How a potential on C4 polarizes the rest of formaldazine

Formaldazine, C₂H₄N₂, is the planar all-trans zigzag CH₂–N–N–CH₂, numbered 1 to 4 in that order. Its chain bonds lie in the yz plane at ±30° to +y, with the even atoms towards +z, and all its angles are 120°. Its bonds, and their symmetric copies, are C1–N2 = 1.27, N2–N3 = 1.37 and C–H = 1.09 Å. Ĥ is the Coulomb Hamiltonian of 4 π electrons (26 more are frozen) in 4 orbitals: π₁² π₂² of Hartree–Fock (RHF) in cc-pVDZ, and the 2 virtual π combinations closest to the STO-3G space. Its rounded integrals define a finite-basis problem, not the continuum one. Energies are in Eh, with totals counted from E(RHF) = −186.895 Eh. The Fock levels are π₁ −0.539 (36% each on N2 and N3), π₂ −0.380 (29% each on C1 and C4), π₃ 0.194 (36% each on C1 and C4) and π₄ 0.332 (29% each on N2 and N3). Percentages are uncertified weights of orbitals on atoms and, below, of vectors in excitations i → a of the RHF determinant (only the largest are listed).

ψ is the lowest of 12 ¹Ag states (in C₂h), with energy E₀. Let O_b be the number of π electrons on atom b, in Löwdin-orthogonalized projections of the valence STO-3G functions. Adding −εO_a to Ĥ, where a is C4, changes ⟨O_b⟩ by εR_b to first order. Bound R_b, first when b is N2. Bounds are rounded outwards. Widths are taken from the printed bounds; other table entries, intermediate steps and diagnostics use unrounded values.

As an exception, the self-response's ratio to the uncoupled one comes from the printed numbers. Its range is rounded outwards.

R_b = 2⟨f|K⁻¹|g⟩, where K = Ĥ − E₀, and f and g are the parts of O_aψ and O_bψ orthogonal to ψ. An untimed diagonalization, then verified, supplies ψ and the gap in K ⪰ Δ for each symmetry in which f has a part:
symmetry | states | lowest state | Δ | f consists of | ‖f‖ | ‖g‖ | ⟨f, g⟩
¹Ag | 11 | 26% π₂² → π₃² | 0.366 | 51% π₂ → π₄ and 44% π₁ → π₃ | 0.3745 | 0.3745 | −0.1403
¹Bu | 8 | 95% π₂ → π₃ | 0.426 | 74% π₂ → π₃ and 23% π₁ → π₄ | 0.4088 | 0.4308 | 0.1418

For any x and y, with residuals r = f − Kx and s = g − Ky, J = ⟨f, y⟩ + ⟨x, s⟩ is off by ⟨r|K⁻¹|s⟩. As ‖2K⁻¹ − 1/Δ‖ ≤ 1/Δ, R_b lies in 2J + (⟨r, s⟩ ± ‖r‖‖s‖)/Δ, summed over symmetries (Barnsley–Robinson). With x = y = 0 this is (−0.1403 ± 0.3745×0.3745)/0.366 + (0.1418 ± 0.4088×0.4308)/0.426 ≈ [−0.85, 0.75]. Taking x = f/ω, with f's mean excitation energy ω = 0.548 and 0.475, and y likewise, gives 0.0220 + (−0.001390 ± 0.03728×0.03728)/0.366 + (0.005039 ± 0.08648×0.07235)/0.426 ≈ [0.011, 0.049]. Later rows make J stationary in larger spaces: the span of O_cψ over all atoms c, or excitations of the determinant. Widths are relative to the uncertified R_b = 0.0371.
x and y | dimension | ms | 2J | centre shift | ± | R_b | relative width | R_a
x = y = 0 | 0 | 1 | 0 | −0.05 | 0.797 | [−0.85, 0.75] | 4310% | [0.00, 1.56]
x ∝ f, y ∝ g | 2 | 1 | 0.022 | 0.008 | 0.0185 | [0.011, 0.049] | 102% | [1.215, 1.259]
span of all O_cψ | 3 | 2 | 0.0375 | −0.0009 | 0.007 | [0.029, 0.044] | 40% | [1.234, 1.252]
singles | 4 | 1 | 0.055 | −0.042 | 0.186 | [−0.18, 0.20] | 1020% | [1.11, 1.50]
up to doubles | 14 | 1 | 0.046 | −0.028 | 0.154 | [−0.14, 0.18] | 863% | [1.15, 1.46]
up to triples | 18 | 1 | 0.03839 | −0.00285 | 0.00285 | [0.0326, 0.0384] | 16% | [1.2417, 1.2475]

2J is no bound off the diagonal: it is too high in the row 'singles' and too low in 'x ∝ f, y ∝ g'. The 3 vectors made from the correlated ψ give an interval 21 times narrower than the 14 excitations of the determinant.

For all atoms, beside the uncertified sum over uncoupled RHF orbitals:
b | bonds from C4 | ⟨f, g⟩ | uncoupled | x ∝ f, y ∝ g | span of all O_cψ | up to triples | first of all the trial spaces to fix the sign
C4 | 0 | 0.3074 | 1.485 | [1.215, 1.259] | [1.234, 1.252] | [1.2417, 1.2475] | x ∝ f, y ∝ g
N3 | 1 | −0.2821 | −1.266 | [−1.080, −1.042] | [−1.075, −1.060] | [−1.0721, −1.0663] | x ∝ f, y ∝ g
N2 | 2 | 0.0016 | 0.024 | [0.011, 0.049] | [0.029, 0.044] | [0.0326, 0.0384] | x ∝ f, y ∝ g
C1 | 3 | −0.0268 | −0.243 | [−0.228, −0.184] | [−0.221, −0.203] | [−0.2138, −0.2080] | x ∝ f, y ∝ g

The signs provably alternate with the number of bonds. By the best bounds on R_a, the self-response is 0.83 to 0.85 times the uncoupled one.